Bounding an observable with 2-RDM conditions: 7 electrons in 6 orbitals of the radical [O]NF with its O–N bond stretched to 2.30 Å

The radical FHNO (SMILES [O]NF), with its O–N bond stretched from 1.20 to 2.30 Å. Bond lengths in Å: N–F 1.49. We keep 7 electrons in 6 atom-centred combinations of ROHF/cc-pVDZ orbitals of the doublet, and freeze the other 18. They are 1 = sp(N→F), 2 = sp(F→N), 3 = p(F), 4 = p(O→N), 5 = p(N→O), 6 = p(O).

H = Σ h_pq E_pq + ½ Σ (pq|rs)(E_pq E_rs − δ_qr E_ps), where E_pq = a_p†a_q + b_p†b_q, and a and b annihilate up and down electrons. Our bounds are for this finite model, defined by these rounded integrals, with h_pq = h_qp, (pq|rs) = (qp|rs) = (rs|pq) and all others zero. Repulsion integrals under 2 were replaced by their mean field. All energies are in millihartree.
h11 = −2896, h22 = −3823, h33 = −3515, h44 = −2368, h55 = −2660, h66 = −2330, h12 = −317, h13 = −4, h14 = 10, h15 = −64, h16 = 7, h23 = 2, h24 = 11, h25 = 12, h26 = 2, h34 = 1, h35 = 54, h45 = −23, h46 = −3, h56 = −1
(11|11) = 823, (11|22) = 473, (11|33) = 392, (11|44) = 239, (11|55) = 669, (11|66) = 219, (22|22) = 1044, (22|33) = 858, (22|44) = 179, (22|55) = 366, (22|66) = 169, (33|33) = 912, (33|44) = 171, (33|55) = 322, (33|66) = 162, (44|44) = 774, (44|55) = 272, (44|66) = 718, (55|55) = 718, (55|66) = 245, (66|66) = 828
(12|12) = 13, (13|13) = 3, (15|15) = 48, (23|23) = 62, (35|35) = 2, (45|45) = 5, (46|46) = 40
(11|12) = 14, (11|14) = 2, (11|15) = 6, (11|23) = 2, (11|45) = −17, (11|46) = 3, (22|14) = 2, (22|15) = 6, (22|23) = 3, (22|24) = −5, (22|25) = −7, (22|35) = 5, (22|45) = −4, (33|12) = −10, (33|15) = 4, (33|23) = 3, (33|24) = −3, (33|25) = −7, (33|35) = 10, (33|45) = −2, (44|13) = −3, (44|14) = −2, (44|15) = 3, (44|23) = −4, (44|25) = 2, (44|34) = −3, (44|35) = 2, (44|45) = −14, (44|46) = 2, (55|12) = −2, (55|15) = 8, (55|25) = 3, (55|35) = 5, (55|45) = −13, (55|46) = 2, (55|56) = −2, (66|13) = −3, (66|15) = 2, (66|16) = 2, (66|23) = −3, (66|25) = 2, (66|34) = −3, (66|35) = 2, (66|45) = −16, (66|46) = 3
(12|15) = 2, (12|35) = −4, (13|15) = −5, (14|15) = −3, (15|23) = −9, (23|25) = −2, (46|56) = −2

We want two-sided bounds on A = E54, the bond order between p(O→N) and p(N→O), in the lowest doublet. Which conditions matter for it? The variational 2-RDM (two-electron reduced density matrix) lower bound, or bootstrap, is a semidefinite program. Its unknowns are the one- and two-body moments (expectation values), and it minimizes ⟨H⟩ under conditions that the true state meets. The moments that it finds, the minimizer, need not be those of any state. They can be taken real, and averaged over spin rotations. For an open shell, averaging over rotations makes the program smaller but the bound weaker. We start with the sum rules ⟨N⟩ = 7, ⟨E_pq N⟩ = 7⟨E_pq⟩ and ⟨S²⟩ = ¾, and with ⟨O†O⟩ ≥ 0 for every O that removes two electrons (the P condition), adds two (Q) or moves one (G). To bound A, we minimize ⟨A⟩ or ⟨−A⟩ instead, with the ceiling ⟨H⟩ ≤ −13527.32, which is just above the energy of the trial state. At each step we try further conditions, going on to larger ones, up to a limit, if none gains much. We shortlist them by their results, and from that list keep the cheapest that narrows the range at least two thirds as much as the best. Tables also give the gain in the energy bound.

For orbital 1, say, α1 = a1†a1, β1 = b1†b1, α1′ = 1 − α1, n1 = E11, m1 = 2 − n1, q1 = n1 − 1, S1 is its spin, and z1 and s1 project on zero and single occupation. A configuration lists the number of electrons in each orbital. We compare with a trial state, here the lowest doublet eigenvector, at −13527.330. Its main configurations, with their weights rounded down, are 112111 51.5%, 022111 29.1%, 202111 6.2%, 021121 3.4%, 112201 2.7%, 111121 1.7%. Numbers are computed in floating point unless they are called proved. Proved bounds are rounded outwards. Unproved energies and gains can be off by 1 in their last digit, as we round them so that they add up. Working uses the printed numbers, an expectation value given without working uses the unrounded moments, and a 0 may be a small number rounded.

The trial state has ⟨A⟩ = 0.4414. Adding λA to H, made Hermitian, would change its energy by λ⟨A⟩ − ½χλ² to second order, with χ = 2.88 per hartree. So actual states with a small extra energy g can shift ⟨A⟩ by about √(2χg). P, Q and G bound the energy by −13534.696, which is g = 7.376 below the ceiling, and that suggests a range of ±0.2061. Diagonalizing H + λA for all λ shows that actual doublet states within that g shift it by −0.2120 and +0.1948 at most.

Step 1. The range is 0.2771 to 0.6528, a width of 0.3757. We always look at the end that is further from the trial state's value. Here that is the upper end, the minimizer of ⟨−A⟩. We show a few of the moments, rounded, in units of 10⁻⁴. We mostly pick ones that differ a lot from the trial state's, or that A or a test below depends on.
moment | meaning | trial state | minimizer
s4 | p(O→N) singly occupied | 9309 | 8547
q4q5 | excess electrons in p(O→N) times excess electrons in p(N→O) | −627 | −1349
S4·S5 | spin correlation of p(O→N) and p(N→O) | −5261 | −5947
S5·S6 | spin correlation of p(N→O) and p(O) | −3253 | −1705
E54 | an electron from p(O→N) to p(N→O) | 4414 | 6528
E51² | a pair from sp(N→F) to p(N→O) | −12 | −140
E43q2 | an electron from p(F) to p(O→N), times excess electrons in sp(F→N) | 446 | 645
Against the trial state, the minimizer changes the terms of H that move no electrons by +29.88. Among the others, it saves most on moving an electron from p(O→N) to p(N→O) (−30.69).

In the first two steps we search separately for broken equations ⟨[H, E_pq]⟩ = 0, and may reserve a numbered test for one of them, even if other kinds of test promise more. To find the other numbered tests, we scan thousands of simple inequalities at the minimizer, and pick a few that it breaks, favouring short ones with a large estimated gain.

(1) An eigenstate's energy doesn't change to first order when p(F) is rotated into p(O→N), so ⟨[H, E43]⟩ = 0. We write out the commutator's largest terms, with the moments as plain numbers, and add the others last.
⟨[H, E43]⟩ = ⟨603 E43n4 − 75 E54 − 679 E43q2 − 76 E53 + 80 E43 − 153 E43q1 − 62 E23E42 + …⟩ = 603(0.0872) − 75(0.6528) − 679(0.0645) − 76(−0.2253) + 80(0.145) − 153(−0.061) − 62(−0.0969) + (−14.17) ≈ −10.28, which is impossible.

(2) W = 3 S4·S5 − 5 S4·S6 vanishes unless p(O→N) has an unpaired electron. If only orbital 5 has one too, W ≥ −9/4, and if only 6 has, W ≥ −5/4. If both have, W is −½ in the quartet and −3 or 4 in the doublets. So W ≥ −3 s4.
⟨3 s4 + 3 S4·S5 − 5 S4·S6⟩ = 3(8547) + 3(−5947) − 5(1794) = −1170, which is impossible. The trial state gives 1340.

Erdahl's T2 condition is ⟨O†O + OO†⟩ ≥ 0 for any sum O of products of a creator followed by two annihilators. The three-body terms cancel.
(3) This tests the spins and occupations of p(O→N), p(N→O) and p(O) with the T2 operators u = E64a5 and v = E65a4, writing (u,v) for ⟨u†v + vu†⟩.
(u,u) = ⟨½ + ½ q4q5 − ½ q4q6 − ½ q5q6 − 2 S4·S6⟩ = 5000 + ½(−1349) − ½(−61) − ½(56) − 2(1794) = 740
(v,v) = ⟨½ + ½ q4q5 − ½ q4q6 − ½ q5q6 − 2 S5·S6⟩ = 5000 + ½(−1349) − ½(−61) − ½(56) − 2(−1705) = 7738
(u,v) = ⟨−¼ − ¼ q4q5 + ¼ q4q6 + ¼ q5q6 − S4·S5 + S4·S6 + S5·S6⟩ = −2500 − ¼(−1349) + ¼(−61) + ¼(56) − (−5947) + 1794 + (−1705) = 3872
For O = 3u − v, (O,O) = 9(740) + 7738 − 6(3872) = −8834, which is impossible. The trial state gives 3526.

T1 is like T2, but for products of three annihilators. Braces limit O to some orbitals. Three sets in braces give the orbitals for each of O's three factors. Doublet or quartet limits O to that spin. We can ask that a few orbitals have a positive reduced density matrix, with only the electron numbers and spins that the other orbitals can complete. Its higher moments are new unknowns, shared with any other condition on those orbitals. The Brillouin conditions are ⟨[H, E_pq]⟩ = 0, which holds in any eigenstate.
A condition's cost is its number of Lagrange multipliers: one for an equation or inequality, and r(r + 1)/2 for each spin block with r rows, which makes 2034 for P, Q and G.
To search for good orbitals for a type of condition, we estimate the gains of many choices for the end that we look at, solve with up to three of the most promising, and list the best for that end. Other candidates may just take the orbitals of a numbered test. In all we solve with 11 conditions, and list 8.
condition | cost | energy gain | least ⟨A⟩ | greatest ⟨A⟩ | width
(3) alone | 1 | 1.000 | 0.2771 | 0.6278 | 0.3507
(1) alone | 1 | 0.000 | 0.2783 | 0.6509 | 0.3726
T2 on {6}†{4}{3,5} | 13 | 1.988 | 0.2780 | 0.6151 | 0.3371
Brillouin conditions | 15 | 0.000 | 0.2787 | 0.6505 | 0.3718
quartet T2 on {4,5,6} | 45 | 0.719 | 0.2771 | 0.6436 | 0.3665
(2) for every choice of orbitals | 120 | 1.101 | 0.2771 | 0.6403 | 0.3632
density matrices of {1,2,5} and {4,5,6} | 208 | 4.737 | 0.3247 | 0.5666 | 0.2419
quartet T1 | 210 | 0.235 | 0.2798 | 0.6501 | 0.3703
The Brillouin conditions close 0% of the energy gap, and 1% of the range. We keep the density matrices of {1,2,5} and {4,5,6}.

Step 2. We look at the upper end, the minimizer of ⟨−A⟩.
moment | meaning | trial state | minimizer
S3·S5 | spin correlation of p(F) and p(N→O) | −59 | −113
S3·S6 | spin correlation of p(F) and p(O) | −212 | −50
S5·S6 | spin correlation of p(N→O) and p(O) | −3253 | −2466
E54 | an electron from p(O→N) to p(N→O) | 4414 | 5666
E21q6 | an electron from sp(N→F) to sp(F→N), times excess electrons in p(O) | −1 | −46

(4) This tests the amplitude for moving an electron from sp(N→F) to sp(F→N) with the T2 operators u = b1†a6b6, v = b2†a6b6 and w = β1a6.
(u,u) = ⟨β1′α6β6 + β1α6′β6′⟩ = ⟨½ − ½ s6 − ½ q1q6⟩ = 5000 − ½(9975) − ½(0) = 12.5
(v,v) = ⟨β2′α6β6 + β2α6′β6′⟩ = ⟨½ − ½ s6 − ½ q2q6⟩ = 5000 − ½(9975) − ½(−11) = 18
(w,w) = ⟨β1α6 + β1α6′⟩ = ⟨½ + ½ q1⟩ = 5000 + ½(−2720) = 3640
(u,v) = ⟨b2†b1 − b2†b1α6 − b2†b1β6⟩ = ⟨−½ E21q6⟩ = −½(−46) = 23
(u,w) = ⟨−b6†b1α6⟩ = ⟨−½ E61n6⟩ = −½(−246) = 123
(v,w) = ⟨−b6†b2β1⟩ = ⟨−⅙ E62 − ⅙ E62q1 + ⅙ E12E61⟩ = −⅙(−151) − ⅙(224) + ⅙(−286) ≈ −60
For O = 19u − 16v − w, (O,O) = 361(12.5) + 256(18) + 3640 − 608(23) − 38(123) + 32(−60) = −7817.5, which is impossible. The trial state gives 2675.

(5) An odd number of electrons in sp(N→F), sp(F→N), p(F) and p(N→O) leaves a net spin. With Y = q1 + q2 − m3 + q5 and T = S1 + S2 + S3 + S5, Y + 2Tz is odd, so its square is at least 1, and averaging over rotations gives 3Y² + 4T² ≥ 3.
⟨Y²⟩ = ⟨3 + m3 − s1 − s2 + 2 z3 − s5 + 2 q1q2 − 2 q1m3 + 2 q1q5 − 2 q2m3 + 2 q2q5 − 2 m3q5⟩ = 1112
⟨T²⟩ = ⟨¾ s1 + ¾ s2 + ¾ s3 + ¾ s5 + 2 S1·S2 + 2 S1·S3 + 2 S1·S5 + 2 S2·S3 + 2 S2·S5 + 2 S3·S5⟩ = 6643
⟨3Y² + 4T² − 3⟩ = 3(1112) + 4(6643) − 30000 = −92, which is impossible. The trial state gives 17.1.

We solve with 30 conditions, and list 10. From a long list like this one we also drop some at random, but never the best of all for that end.
condition | cost | energy gain | least ⟨A⟩ | greatest ⟨A⟩ | width
(5) alone | 1 | 0.016 | 0.3251 | 0.5663 | 0.2412
Brillouin conditions | 15 | 0.120 | 0.3282 | 0.5631 | 0.2349
density matrix of {1,4,6} | 104 | 0.053 | 0.3259 | 0.5657 | 0.2398
(4) for every choice of orbitals | 120 | 0.006 | 0.3248 | 0.5665 | 0.2417
T1 on {1,2,4,5} | 220 | 0.228 | 0.3304 | 0.5622 | 0.2318
quartet T2 on {1,2,3,5} | 300 | 0.092 | 0.3274 | 0.5650 | 0.2376
density matrices of {1,2,4}, {1,2,6} and {1,4,6} | 312 | 0.130 | 0.3275 | 0.5639 | 0.2364
quartet T2 on {1,2,3,4,5,6}†{1,4,5}{2,4,5} | 666 | 0.223 | 0.3316 | 0.5628 | 0.2312
density matrix of {1,3,4,5} | 846 | 1.024 | 0.3498 | 0.5412 | 0.1914
T1 on {1,2,3,4,5} | 875 | 0.707 | 0.3414 | 0.5500 | 0.2086
We keep the density matrix of {1,3,4,5}.

Step 3. We look at the upper end, the minimizer of ⟨−A⟩.
moment | meaning | trial state | minimizer
s4 | p(O→N) singly occupied | 9309 | 8970
S3·S6 | spin correlation of p(F) and p(O) | −212 | −61
S5·S6 | spin correlation of p(N→O) and p(O) | −3253 | −2584
E54 | an electron from p(O→N) to p(N→O) | 4414 | 5412
E61 | an electron from sp(N→F) to p(O) | −101 | −397

T2′ extends T2 by letting each of its two squares add its own single annihilators, on any of the same orbitals, to O.
We solve with 21 conditions, and list 10.
condition | cost | energy gain | least ⟨A⟩ | greatest ⟨A⟩ | width
Brillouin conditions | 15 | 0.127 | 0.3546 | 0.5373 | 0.1827
T2′ on {1,2,6}†{6}{1,6} | 126 | 0.003 | 0.3498 | 0.5411 | 0.1913
quartet T2 on {1,2,3,5} | 300 | 0.071 | 0.3521 | 0.5393 | 0.1872
quartet T2 on {1,2,4,5,6}†{1,5,6}{2,5,6} | 465 | 0.082 | 0.3526 | 0.5389 | 0.1863
T2 on {1,4,5,6}†{1,6}{2,6} | 484 | 0.061 | 0.3526 | 0.5402 | 0.1876
density matrix of {1,2,3,5} | 846 | 0.444 | 0.3623 | 0.5259 | 0.1636
T1 on {1,2,4,5,6} | 875 | 0.274 | 0.3590 | 0.5337 | 0.1747
density matrices of {1,2,3,5} and {1,2,5,6} | 1692 | 0.772 | 0.3745 | 0.5135 | 0.1390
T2′ on {1,2,4,6}†{2,4,6}{1,2,4,6} | 2646 | 0.073 | 0.3524 | 0.5394 | 0.1870
all of T1 | 2695 | 0.633 | 0.3700 | 0.5195 | 0.1495
We keep the density matrices of {1,2,3,5} and {1,2,5,6}.

For comparison, we add whole conditions to P, Q and G in place of ours.
condition | cost | energy gap | width | width with the Brillouin conditions too
all of T1 | 2695 | 1.980 | 0.2121 | 0.2102
all of T2′ | 30201 | 0.383 | 0.0946 | 0.0939

For the member of the multiplet with Sz = S, which S₊ annihilates, instead of the average over rotations, P, Q and G alone would cost 5772 and leave an energy gap of 3.151.

For the conditions that we kept, the Lagrange multipliers write A and −A as constants plus terms with nonnegative expectation values (sum-of-squares certificates, too long to print). Rounding them and the trial state, checking in exact arithmetic and rounding the result outwards proves 0.3744 ≤ ⟨A⟩ ≤ 0.5136.